Weighted clusters for the spin-1/2 XXZ model on a bond-depleted body-centred cubic lattice, J = (0.5, 1, 0.5), Δ = 0.5

Spins 1/2 sit on an infinite body-centred cubic lattice with 1/6 of its bonds removed. Its 3D cell has three sites (A, B1, B2), and B1(−1,0,0) is B1 shifted by (−1,0,0) cells. Each cell's ten bonds form three symmetry classes:
class 1, J₁ = 0.5: A–B1, A–B1(−1,0,0), A–B2(0,1,0), A–B2(−1,1,0) (making one-dimensional strands)
class 2, J₂ = 1: A–B1(0,1,0), A–B1(−1,1,0), A–B2, A–B2(−1,0,0) (making one-dimensional strands)
class 3, J₃ = 0.5: B1–B2(0,0,1), B1–B2(−1,0,1) (making chains)
H = Σ J (SˣᵢSˣⱼ + SʸᵢSʸⱼ + Δ SᶻᵢSᶻⱼ) counts each bond once, with Δ = 0.5 and ħ = 1. Bound the ground-state energy per site, e.

Bounds are rounded outwards (lower ones down, upper ones up). Gaps and percentages come from the printed numbers.

Let t₁, t₂, t₃ be the means of ⟨SˣSˣ + SʸSʸ⟩ over each class and z₁, z₂, z₃ those of ⟨SᶻSᶻ⟩ over each class. Then e = (2/3)t₁ + (4/3)t₂ + (1/3)t₃ + (1/3)z₁ + (2/3)z₂ + (1/6)z₃. One bond splits by its total Sᶻ, with levels −0.3125, 0.1875, 0.0625 in classes 1 and 3; −0.625, 0.375, 0.125 in class 2. Term by term, e ≥ −2 × 0.3125 − (4/3) × 0.625 > −1.4584.

Any state bounds e from above. These repeat a unit along the given cell vectors, perhaps with commuting or disjoint gates on top, so that interval arithmetic can evaluate them on the infinite lattice.
optimized unit | repeated by | e ≤
six unentangled spins | (1,1,−2) (1,0,0) (0,1,0) | −0.5833
six spins with 20 commuting gates exp(−iθSᶻSᶻ), one a bond, in local axes | (1,1,−2) (1,0,0) (0,1,0) | −0.6435
one 6-site cluster | (1,1,−2) (1,0,0) (0,1,0) | −0.6083
one 6-site cluster joined by two 3-site gates | (1,1,−2) (1,0,0) (0,1,0) | −0.6314

For Anderson's cluster bound, spread one cell's total couplings, 2 for t₁, 4 for t₂, 1 for t₃, 1 for z₁, 2 for z₂ and 0.5 for z₃, over the matching terms in a cluster, to make an operator W. Averaged over its symmetry copies, ⟨W⟩ = 3e in the ground state, so e ≥ λ/3 for its lowest eigenvalue λ. The weights can be tuned, and other terms added with weights that cancel over equivalent places, since neither changes that average. These are five of 38 clusters tried with tuned weights, each the best trade-off of bound and simplicity in its size range, except IV, picked as a weaker contrast:
I, a square with three of its 17 neighbours: A, B1, A(0,−1,0), B1(−1,0,0), B2(−1,0,1), A(1,−1,0), A(−1,−1,0)
II, a square with five of its 17 neighbours: A, B1, A(0,−1,0), B1(−1,0,0), B2(−1,0,1), B2, B2(−1,0,0), B2(0,−1,0), B2(−1,−1,0)
III, a class-1 bond with ten of its twelve neighbours: A, B1, A(0,−1,0), B1(−1,0,0), B2(−1,0,1), B2, A(1,0,0), B1(0,1,0), A(1,−1,0), B2(−1,0,0), B2(0,1,0), B1(−1,1,0)
IV, a class-2 square with six of its 18 neighbours and two further sites: A, B2, A(1,0,0), B1(0,1,0), B1, B2(0,1,0), B1(0,0,−1), B1(1,0,−1), B2(0,1,1), B2(−1,1,1), A(0,0,1), A(1,0,−1)
V, a class-1 bond with eleven of its twelve neighbours and one further site: A, B1, A(0,−1,0), B1(−1,0,0), B2(−1,0,1), B2, A(1,0,0), B1(0,1,0), A(1,−1,0), B2(−1,0,0), B2(0,1,0), B1(−1,1,0), B2(−1,1,0), A(−1,0,0)

The table has certified lower bounds on e, with the number of free weights in brackets. The gap is from a row's best bound to the best trial state's energy, relative to that energy's magnitude, 0.6435.
cluster | sites | bonds by class | equal weights | tuned weights | added pair terms | added four-site terms | gap | seconds
I | 7 | 2+4+2 | −0.7842 | −0.7825 (2) | none free | none free | 22% | 0.2
II | 9 | 4+6+2 | −0.7476 | −0.7244 (6) | −0.7242 (10) | not run | 13% | 0.3
III | 12 | 8+9+2 | −0.7443 | −0.7033 (32) | −0.6995 (78) | not run | 8.7% | 16
IV | 12 | 8+4+4 | −0.7915 | −0.7529 (2) | −0.7523 (4) | not run | 17% | 1
V | 14 | 11+11+2 | −0.7425 | −0.6975 (42) | not run | not run | 8.4% | 27
On V, tuned weights close 45% of the gap from −0.7425. The 9 sites of II beat the 12 of IV by 0.0281.

Number the sites of II from 1 to 9. Each row's terms share its weight evenly.
for | terms | equal weight | mean in a ground state of that W | tuned weight
t₁ | 1–2, 1–4 | 1 | −0.250 | 0.4
t₁ | 3–6, 3–7 | 1 | −0.258 | 1.6
t₂ | 1–6, 1–7 | 4/3 | −0.320 | −0.2
t₂ | 2–3, 3–4 | 4/3 | −0.261 | 3
t₂ | 3–8, 3–9 | 4/3 | −0.294 | 1.2
t₃ | 2–5, 4–5 | 1 | −0.332 | 1
z₁ | 1–2, 1–4 | 0.5 | −0.051 | 0.1
z₁ | 3–6, 3–7 | 0.5 | −0.039 | 0.9
z₂ | 1–6, 1–7 | 2/3 | −0.093 | 0.4
z₂ | 2–3, 3–4 | 2/3 | −0.051 | 0
z₂ | 3–8, 3–9 | 2/3 | −0.061 | 1.6
z₃ | 2–5, 4–5 | 0.5 | −0.108 | 0.5
Equal weights let t₂ be −0.320 on 1–6 but −0.261 on the equivalent 2–3. Tuning gives these two terms the weights −0.10 and 1.5, and both means become −0.277 in a mixture of the tuned W's lowest states. For total Sᶻ = 1/2, 3/2, 5/2, 7/2, 9/2, W's lowest levels are −2.1736, −2.0896, −1.8544, −1.2489, 0.8750. With these rounded weights, interval Cholesky factorization proves W ≥ −2.1737, so e ≥ −0.7246. The table's −0.7244 comes from a separate certificate, with the weights tuned to seven decimals.

The best lower bound is the table's entry for V with tuned weights, whose certificate isn't printed. So −0.6975 ≤ e ≤ −0.6435, which is 0.0602 to 0.1142 below the unentangled state's −0.5833. Quantum Monte Carlo on 1152 sites at temperature 1/40 gives an uncertified −0.6502 ± 0.0003, 88% of the way from the lower bound to the upper.
uncertified mean | optimum of cluster V | best trial state | difference × coefficient in e
t₁ | −0.2364 | −0.2412 | −0.0032
t₂ | −0.2831 | −0.2702 | 0.0172
t₃ | −0.3157 | −0.2540 | 0.0206
z₁ | −0.0248 | −0.0182 | 0.0022
z₂ | −0.0530 | −0.0416 | 0.0076
z₃ | −0.0812 | −0.0242 | 0.0095
The last column adds up to 0.0539, which differs from cluster V's gap of 0.0540 owing to rounding.

Retuning cluster III, without added terms, at other values of Δ gives these bounds, beside some of its uncertified means:
Δ | e ≥ | z₁ | z₂ | z₃
−0.1 | −0.6453 | −0.02 | −0.04 | −0.05
0.1 | −0.6627 | −0.02 | −0.04 | −0.06
0.3 | −0.6817 | −0.02 | −0.05 | −0.07
0.7 | −0.7291 | −0.04 | −0.06 | −0.09
0.9 | −0.7629 | −0.06 | −0.09 | −0.12
1.3 | −0.8924 | −0.17 | −0.18 | −0.20
Used as a trial state at another Δ, the original ground state has energy e + ((2/3)z₁ + (4/3)z₂ + (1/3)z₃)(Δ − 0.5), which can't be below that row's bound. Since e ≤ −0.6435, Δ = 0.9 gives (2/3)z₁ + (4/3)z₂ + (1/3)z₃ ≥ (−0.7629 + 0.6435)/0.4 ≥ −0.299 and Δ = −0.1 gives (2/3)z₁ + (4/3)z₂ + (1/3)z₃ ≤ (−0.6453 + 0.6435)/(−0.6) ≤ 0.003.